The mixture A₂B in a one-dimensional trap, with Gaussian forces

Two bosons A of mass 3 and one particle B of mass 1 move in ℝ, each with p²/2m + ½mx² (ħ = ω = 1). A pair at distance r has V = 0.5 exp(−r²/4) for AA and V = exp(−r²/4) for AB. E is the ground-state energy.

Bounds, including those on the pairs' levels, are rounded outwards (lower ones down, upper ones up). The gap and percentages come from the printed numbers.

The total mass is 6 + 1 = 7. Post's identity makes H − 1/2 a sum of pair terms ½wp² + ½kr² + V, with k = mm′/7 and w = (m + m′)²/(7mm′). Bazley's projection certifies their levels.
pair | number | k | w | √(wk) | first order | level ≥
AA | 1 | 9/7 | 4/7 | 0.8571 | 0.4286 + 0.4629 | 0.8901
AB | 2 | 3/7 | 16/21 | 0.5714 | 0.2857 + 0.8660 | 1.1231
So E ≥ 0.5 + 0.8901 + 2 × 1.1231 = 3.6363.

The internal kinetic energy of A₂ can be reshared, since any normalized mix of pᵢ − P/N, pⱼ − P′/N′ and two species' relative momentum is conjugate to r, with P and P′ their total momenta. A share s from N bosons of total mass M gives like pairs w = 4s/M, and n unlike pairs √w = Σ√(s(N − 1)²/Mn) + √((M + M′)²/7MM′n). A gives 0.932 (was 6/7) to AA and 0.068 (was 1/7) to AB (0.24 s to optimize).
pair | w, rounded down | √(wk) | first order | level ≥
AA | 0.932 × 2/3 ≥ 0.62133 | 0.8938 | 0.4469 + 0.4615 | 0.9069
AB | [√(0.068 × 1/12) + √(7/12)]² ≥ 0.70398 | 0.54928 | 0.2746 + 0.8703 | 1.1162
Now E ≥ 0.5 + 0.9069 + 2 × 1.1162 = 3.6393.

From above take exp(−½Σar²), with a = 1.2 for AA and 0.26 for AB. A pair has ⟨r²⟩ = (1/2)R and ⟨exp(−r²/4)⟩ = (1 + R/4)^(−1/2), where R is its resistance in a network of conductances a. Modes within A have stiffness 2 × 1.2 + 1 × 0.26 = 2.66. Energies are rounded up.
pair | R | (1/4)a(1/m + 1/m′) | (1/4)kR | ⟨V⟩ | all such pairs
AA | 2/2.66 ≈ 0.75188 | 0.20000 | 0.24168 | 0.45875 | 0.90043
AB | (1/2)/2.66 + 1/0.5200 ≈ 2.11105 | 0.08667 | 0.22619 | 0.80905 | 2.24382
With the centre of mass, E ≤ 3.6443.

So 3.6393 ≤ E ≤ 3.6443. The gap 0.0050 is 0.24% of the trial state's Σ|⟨V⟩| = 2.08, and resharing closed 38% of Post's. Gaussians of the unrounded widths overshoot the reshared levels by totals of 0.0001 for AA and 0.0048 for AB, leaving 0.0001 for the trial state's extra kinetic energy and rounding.

Changing only AB gives:
V for AB | A's share to AB | Post | reshared | upper
−exp(−r²/4) | 0.26 | 0.195 | 0.201 | 0.203
0.5 exp(−r²/4) | 0.11 | 2.815 | 2.815 | 2.817
2 exp(−r²/4) | 0.052 | 5.079 | 5.085 | 5.182